Frustration among twelve commuting Pauli strings on five qubits

Each site has a spin ½ with Pauli matrices X, Y, Z, and a string is a product of these. Using the relations among its commuting terms, find the lowest eigenvalue E₀ of
  (a) H = X₁Z₂Z₃ + Y₁X₂Z₄ − Z₁Y₂Z₅ − Z₁Y₃Y₄ − Y₁X₃Y₅ − Z₂Y₄Y₅ − Z₃Z₄Z₅ + Y₁X₂Z₃Z₅ − X₁Z₂Z₄Z₅ − Z₁X₃X₄Z₅ − Y₂Y₃Y₄Z₅ − X₂X₃Z₄Y₅
  (b) H = −X₁X₂Z₃ + Y₁Y₂X₄ − Z₁Y₃Y₄ + Y₁X₃Y₅ − Z₂X₃Z₄ − Y₂Y₃X₅ − Z₃X₄Z₅ − Z₁Z₂Z₃X₄ − X₁Y₂Y₃Z₄ − Y₁Y₃X₄X₅ − Z₂Y₃Y₄Z₅ + Y₂X₃X₄Y₅
  (c) H = −X₁Z₂Z₃ + Y₁X₃Y₅ − 2X₁Z₄X₅ − 2X₂X₃Z₄ + Y₂Y₃X₅ − 3Z₃X₄Z₅ − 3Y₁Y₂Z₃Z₅ − 2X₁X₂X₃X₅ + 3Z₁Z₂Y₃Y₅ − X₁Z₂X₄Z₅ + 2Y₁Y₃X₄X₅ − 3X₂Y₃Y₄Z₅
  (d) H = −3Y₁Y₂Z₄ − 2X₁X₂Y₅ + 2X₁Y₃Y₄ + 3Y₁X₃X₅ + 3X₂X₃X₄ − 2Z₃Z₄Y₅ − 2X₁X₂Z₃Z₄ − X₁Y₂Y₄Z₅ − Z₁Z₂Z₄Y₅ + 3Z₁Z₃Y₄X₅ + 2Z₂Z₃X₄Z₅ − 2Y₂X₃Z₄X₅

(a) Give each string the sign that H favours: g₁ = −X₁Z₂Z₃, g₂ = −Y₁X₂Z₄, g₃ = Z₁Y₂Z₅, g₄ = Z₁Y₃Y₄, g₅ = Y₁X₃Y₅, g₆ = Z₂Y₄Y₅, g₇ = Z₃Z₄Z₅, g₈ = −Y₁X₂Z₃Z₅, g₉ = X₁Z₂Z₄Z₅, g₁₀ = Z₁X₃X₄Z₅, g₁₁ = Y₂Y₃Y₄Z₅, g₁₂ = X₂X₃Z₄Y₅. With the projectors uₖ = (1 − gₖ)/2,
  H = −12 + 2u₁ + 2u₂ + 2u₃ + 2u₄ + 2u₅ + 2u₆ + 2u₇ + 2u₈ + 2u₉ + 2u₁₀ + 2u₁₁ + 2u₁₂.

Where a product is −1, at least one factor is −1. Among the frustrated products are
  g₁g₃g₈ = (Y₁X₂Z₃Z₅)(−Y₁X₂Z₃Z₅) = −1, so u₁ + u₃ + u₈ ≥ 1
  g₂g₅g₁₂ = (−X₂X₃Z₄Y₅)(X₂X₃Z₄Y₅) = −1, so u₂ + u₅ + u₁₂ ≥ 1
  g₄g₇g₁₀ = (−Z₁X₃X₄Z₅)(Z₁X₃X₄Z₅) = −1, so u₄ + u₇ + u₁₀ ≥ 1
With weights 2, 2 and 2 they add up to 2u₁ + 2u₂ + 2u₃ + 2u₄ + 2u₅ + 2u₇ + 2u₈ + 2u₁₀ + 2u₁₂ ≥ 6. No coefficient exceeds H's, so E₀ ≥ −12 + 6 = −6.

The strings g₁, g₂, g₃, g₄ and g₅ are independent, so some state has g₁ = g₂ = g₃ = g₄ = g₅ = 1. In it
  g₆ = g₁g₄g₅ = 1
  g₇ = −g₁g₂g₃ = −1
  g₈ = −g₁g₃ = −1
  g₉ = g₂g₃ = 1
  g₁₀ = g₁g₂g₃g₄ = 1
  g₁₁ = g₃g₄ = 1
  g₁₂ = −g₂g₅ = −1
It pays for g₇, g₈ and g₁₂, and has energy −12 + 2 + 2 + 2 = −6. The bounds meet, so E₀ = −6.

(b) Let g₁ = X₁X₂Z₃, g₂ = −Y₁Y₂X₄, g₃ = Z₁Y₃Y₄, g₄ = −Y₁X₃Y₅, g₅ = Z₂X₃Z₄, g₆ = Y₂Y₃X₅, g₇ = Z₃X₄Z₅, g₈ = Z₁Z₂Z₃X₄, g₉ = X₁Y₂Y₃Z₄, g₁₀ = Y₁Y₃X₄X₅, g₁₁ = Z₂Y₃Y₄Z₅, g₁₂ = −Y₂X₃X₄Y₅. Then
  H = −12 + 2u₁ + 2u₂ + 2u₃ + 2u₄ + 2u₅ + 2u₆ + 2u₇ + 2u₈ + 2u₉ + 2u₁₀ + 2u₁₁ + 2u₁₂.

Among the frustrated products are
  g₂g₄g₁₂ = (Y₂X₃X₄Y₅)(−Y₂X₃X₄Y₅) = −1, so u₂ + u₄ + u₁₂ ≥ 1
  g₂g₆g₁₀ = (−Y₁Y₃X₄X₅)(Y₁Y₃X₄X₅) = −1, so u₂ + u₆ + u₁₀ ≥ 1
  g₄g₇g₁₀ = (−Y₁Y₃X₄X₅)(Y₁Y₃X₄X₅) = −1, so u₄ + u₇ + u₁₀ ≥ 1
  g₆g₇g₁₂ = (Y₂X₃X₄Y₅)(−Y₂X₃X₄Y₅) = −1, so u₆ + u₇ + u₁₂ ≥ 1
With weights 1, 1, 1 and 1 they add up to 2u₂ + 2u₄ + 2u₆ + 2u₇ + 2u₁₀ + 2u₁₂ ≥ 4, so E₀ ≥ −12 + 4 = −8.

The strings g₁, g₂, g₃, g₄ and g₆ are independent, so some state has g₁ = g₂ = g₃ = g₄ = g₆ = 1. In it
  g₅ = g₁g₂g₃ = 1
  g₇ = g₂g₄g₆ = 1
  g₈ = g₁g₂ = 1
  g₉ = g₂g₃ = 1
  g₁₀ = −g₂g₆ = −1
  g₁₁ = g₁g₃g₄g₆ = 1
  g₁₂ = −g₂g₄ = −1
It pays for g₁₀ and g₁₂, and has energy −12 + 2 + 2 = −8. The bounds meet, so E₀ = −8.

(c) Let g₁ = X₁Z₂Z₃, g₂ = −Y₁X₃Y₅, g₃ = X₁Z₄X₅, g₄ = X₂X₃Z₄, g₅ = −Y₂Y₃X₅, g₆ = Z₃X₄Z₅, g₇ = Y₁Y₂Z₃Z₅, g₈ = X₁X₂X₃X₅, g₉ = −Z₁Z₂Y₃Y₅, g₁₀ = X₁Z₂X₄Z₅, g₁₁ = −Y₁Y₃X₄X₅, g₁₂ = X₂Y₃Y₄Z₅. Then
  H = −24 + 2u₁ + 2u₂ + 4u₃ + 4u₄ + 2u₅ + 6u₆ + 6u₇ + 4u₈ + 6u₉ + 2u₁₀ + 4u₁₁ + 6u₁₂.

Among the frustrated products are
  g₁g₂g₉ = (Z₁Z₂Y₃Y₅)(−Z₁Z₂Y₃Y₅) = −1, so u₁ + u₂ + u₉ ≥ 1
  g₇g₈g₉ = (Z₁Z₂Y₃Y₅)(−Z₁Z₂Y₃Y₅) = −1, so u₇ + u₈ + u₉ ≥ 1
  g₉g₁₀g₁₁ = (Y₁Y₃X₄X₅)(−Y₁Y₃X₄X₅) = −1, so u₉ + u₁₀ + u₁₁ ≥ 1
With weights 2, 2 and 2 they add up to 2u₁ + 2u₂ + 2u₇ + 2u₈ + 6u₉ + 2u₁₀ + 2u₁₁ ≥ 6, so E₀ ≥ −24 + 6 = −18.

The strings g₁, g₂, g₃, g₄ and g₆ are independent, so some state has g₁ = g₂ = g₃ = g₄ = g₆ = 1. In it
  g₅ = g₁g₃g₄ = 1
  g₇ = g₁g₂g₃g₄ = 1
  g₈ = g₃g₄ = 1
  g₉ = −g₁g₂ = −1
  g₁₀ = g₁g₆ = 1
  g₁₁ = g₂g₆ = 1
  g₁₂ = g₄g₆ = 1
It pays for g₉, and has energy −24 + 6 = −18. The bounds meet, so E₀ = −18.

(d) Let g₁ = Y₁Y₂Z₄, g₂ = X₁X₂Y₅, g₃ = −X₁Y₃Y₄, g₄ = −Y₁X₃X₅, g₅ = −X₂X₃X₄, g₆ = Z₃Z₄Y₅, g₇ = X₁X₂Z₃Z₄, g₈ = X₁Y₂Y₄Z₅, g₉ = Z₁Z₂Z₄Y₅, g₁₀ = −Z₁Z₃Y₄X₅, g₁₁ = −Z₂Z₃X₄Z₅, g₁₂ = Y₂X₃Z₄X₅. Then
  H = −26 + 6u₁ + 4u₂ + 4u₃ + 6u₄ + 6u₅ + 4u₆ + 4u₇ + 2u₈ + 2u₉ + 6u₁₀ + 4u₁₁ + 4u₁₂.

Among the frustrated products are
  g₁g₂g₉ = (−Z₁Z₂Z₄Y₅)(Z₁Z₂Z₄Y₅) = −1, so u₁ + u₂ + u₉ ≥ 1
  g₁g₄g₁₂ = (−Y₂X₃Z₄X₅)(Y₂X₃Z₄X₅) = −1, so u₁ + u₄ + u₁₂ ≥ 1
  g₃g₄g₁₀ = (Z₁Z₃Y₄X₅)(−Z₁Z₃Y₄X₅) = −1, so u₃ + u₄ + u₁₀ ≥ 1
  g₃g₅g₇ = (−X₁X₂Z₃Z₄)(X₁X₂Z₃Z₄) = −1, so u₃ + u₅ + u₇ ≥ 1
  g₇g₈g₁₁ = (Z₂Z₃X₄Z₅)(−Z₂Z₃X₄Z₅) = −1, so u₇ + u₈ + u₁₁ ≥ 1
With weights 2, 4, 2, 2 and 2 they add up to 6u₁ + 2u₂ + 4u₃ + 6u₄ + 2u₅ + 4u₇ + 2u₈ + 2u₉ + 2u₁₀ + 2u₁₁ + 4u₁₂ ≥ 12, so E₀ ≥ −26 + 12 = −14.

The strings g₁, g₂, g₃, g₄ and g₅ are independent, so some state has g₁ = g₂ = g₄ = g₅ = 1, g₃ = −1. In it
  g₆ = −g₂g₃g₅ = 1
  g₇ = −g₃g₅ = 1
  g₈ = −g₁g₂g₄g₅ = −1
  g₉ = −g₁g₂ = −1
  g₁₀ = −g₃g₄ = 1
  g₁₁ = −g₁g₂g₃g₄ = 1
  g₁₂ = −g₁g₄ = −1
It pays for g₃, g₈, g₉ and g₁₂, and has energy −26 + 4 + 2 + 2 + 4 = −14. The bounds meet, so E₀ = −14.